Delsarte–Yudin and Cohn–Woo three-point bounds for 21 particles on the sphere S⁵ with the Coulomb repulsion 1/r

N = 21 classical particles lie on the unit sphere in ℝ⁶, and r is the chord between two. The energy E sums 1/r over all 210 pairs, and E₀ is its minimum.

Bounds are rounded outwards (lower ones down, upper ones up). The percentages that pairs and triples leave or close come from the printed bounds, and shares of the slack are rounded so that they add up.

With t = x·y = 1 − r²/2, a pair has f(t) = 1/(2 − 2t)^(1/2). The zonal polynomials of S⁵ are P₁ = t, P₂ = (6t² − 1)/5, P₃ = (8t³ − 3t)/5, P₄ = (80t⁴ − 48t² + 3)/35, … By the addition theorem, each structure factor S_k = 1 + (2/21) Σ_pairs P_k(t) is a sum of squares. For h = Σ c_k P_k,
E = 220.5 c₀ − 10.5 h(1) + Σ_pairs (f − h) + 10.5 Σ_(k≥1) c_k S_k,
so E₀ ≥ 220.5 c₀ − 10.5 h(1) if h ≤ f and c₁, c₂, … ≥ 0.

Where should h touch f? The uniform moments are ⟨t^j⟩ = 0, 1/6, 0, 1/16, … If S₁ to S_m vanished, a particle's 20 partners would have Σ t^j = 21⟨t^j⟩ − 1 = −1, 5/2, −1, 5/16, … up to j = m. Rule m, the Gauss or Radau quadrature for these sums, puts w partners at each root t of a polynomial. As f's derivatives are nonnegative, its Hermite interpolant there is an h ≤ f. Each has c_k ≥ 0, and proves E₀ ≥ 10.5 Σ w f. The last column is the rule's own 1 + Σ w P_(m+1)(t), which no real configuration can make negative. All entries are calculated from the unrounded t and w.
m | polynomial | t (w) | f(t) | lower bound | S_(m+1)
1 | 20t + 1 | −1/20 (20) | 0.6901 | 144.91 | −2.9
2 | (t + 1)(38t − 3) | −1 (2.39), 3/38 (17.61) | 0.5000, 0.7368 | 148.78 | −2.2
3 | 28t² + 10t − 3 | −0.551 (6.55), 0.194 (13.45) | 0.5677, 0.7878 | 150.291 | 0.71
At m = 4 the rule needs w = −2.0 at t = −1. Rule 3 has S₅ = 2.3, S₆ = 1.0, S₇ = 0.17, S₈ = 1.1, S₉ = 1.3, and nothing negative up to k = 16, so by duality those degrees add nothing.

For an explicit h of degree 3, round the nodes to −0.6, −0.6, 0.2, 0.2 (doubled where h is tangent). Calculated unrounded and shown to 5 decimals, f's divided differences are
order 0: 0.55902, 0.55902, 0.79057, 0.79057
order 1: 0.17469, 0.28944, 0.49411
order 2: 0.14343, 0.25583
order 3: 0.1405
h = 0.55902 + 0.17469(t + 0.6) + 0.14343(t + 0.6)² + 0.1405(t + 0.6)²(t − 0.2)
= 0.70535 + 0.36367t + 0.28393t² + 0.1405t³
= 0.75268 + 0.41636 P₁ + 0.23661 P₂ + 0.08781 P₃.
Here f − h = (t + 0.6)²(t − 0.2)² f⁽⁴⁾(ξ)/24 ≥ 0, h(1) = 1.4935 and E₀ ≥ 150.28.

Could real particles follow rule 3? Call its shells A, B. The polynomials ℓ_a = Σ ℓ_ak P_k that are 1 on shell a and 0 on the others are 0.2605 − 1.341 P₁, 0.7395 + 1.341 P₁. Sums of their products would be uniform averages, so a pair in shell c, at t, would carry 21 Σ ℓ_ak ℓ_bk P_k(t)/n_k − ℓ_a(1)δ_bc − ℓ_b(1)δ_ac triangles with the other sides a and b, where n_k = 1, 6 counts harmonics. The table uses the unrounded t and ℓ.
ab on c | Gram determinant | count
AA on A | −0.248 | 0.116
AB on A | 0.472 | 5.436
BB on A | 0.579 | 8.012
AA on B | 0.472 | 2.648
AB on B | 0.579 | 3.903
BB on B | 0.901 | 8.545
The count is positive, although a negative determinant forbids the triangle, for AA on A. About one particle, each of its B partners would see others at azimuthal cosines −0.612 (×3.903), 0.163 (×8.545), so (from the unrounded values) their structure factors on S⁴ would start 0, 0, 0.25, 1.06, 2.22, 0.68.

For three distinct particles x, y, z let u = x·y, v = x·z, p = y·z − uv and q = (1 − u²)(1 − v²). The zonal polynomials of the azimuths about x become Q₀ = 1, Q₁ = p, Q₂ = (5p² − q)/4, Q₃ = (7p³ − 3pq)/4, Q₄ = (21p⁴ − 14p²q + q²)/8, Q₅ = (33p⁵ − 30p³q + 5pq²)/8, … Averaged over triples, M_k[i, j] = 19⟨u^i v^j Q_k⟩ + ⟨u^(i+j) (1 − u²)^k⟩ is positive semidefinite, by the same addition theorem, and the Gram determinant requires q ≥ p². A semidefinite program adds this up to total degree D, and interval arithmetic verifies its bound.
D | moments | nearest shells t (w) with w > 0.06, uncertified | lower bound | seconds
6 | 22 | −0.55 (6.6), 0.19 (13.4) | no gain | 0.1
8 | 40 | −0.55 (6.6), 0.19 (13.4) | no gain | 0.2
10 | 66 | −0.65 (0.4), −0.54 (6.1), 0.05 (0.6), 0.2 (12.9) | 150.301 | 0.8
12 | 101 | −0.67 (0.4), −0.55 (6.1), −0.24 (0.2), 0.1 (0.6), 0.2 (12.7) | 150.3035 | 2.2
14 | 146 | −0.74 (0.1), −0.57 (5.2), −0.47 (1.3), −0.1 (0.2), 0.2 (13.2) | 150.3053 | 7.9
16 | 203 | −0.61 (1.3), −0.54 (5), −0.28 (0.3), 0.06 (0.2), 0.2 (13.1) | 150.3068 | 19

The best of 1000 numerical descents has, numerically, 14 kinds of site, with t from −0.703 to 0.302. Its verified energy gives 150.3068 ≤ E₀ ≤ 150.4033. Random positions average 162.97, so the correlation energy (the amount that the upper bound saves) is 12.57. Pairs alone leave 0.89% of the correlation energy. Triples close 0% of that at D = 6, 0% at D = 8, 8.9% at D = 10, 11.1% at D = 12, 12.7% at D = 14 and 14.1% at D = 16, leaving 0.77%.

At D = 10 the gain over pairs (uncertified) falls to under 1% without q ≥ p², 93% without M₀, 27% without M₁ and under 1% without M₂. It stays above 95% without any one of M₃, M₄ and M₅. At D = 16, S₁ to S₅ are 0, 0, 0.0019, 0.74, 2.2 in the relaxed optimum (where 0 means under 10⁻⁴) and 1.5×10⁻⁸, 0.00043, 0.0037, 0.90, 2.0 in the trial. On the trial, the certificate's slack comes from penalized triangles (56%), M₂ (32%), M₁ (6%) and smaller terms (6%). No pair's slack can exceed the gap, so interval bounds on it show that a ground state has every r ≥ 0.29.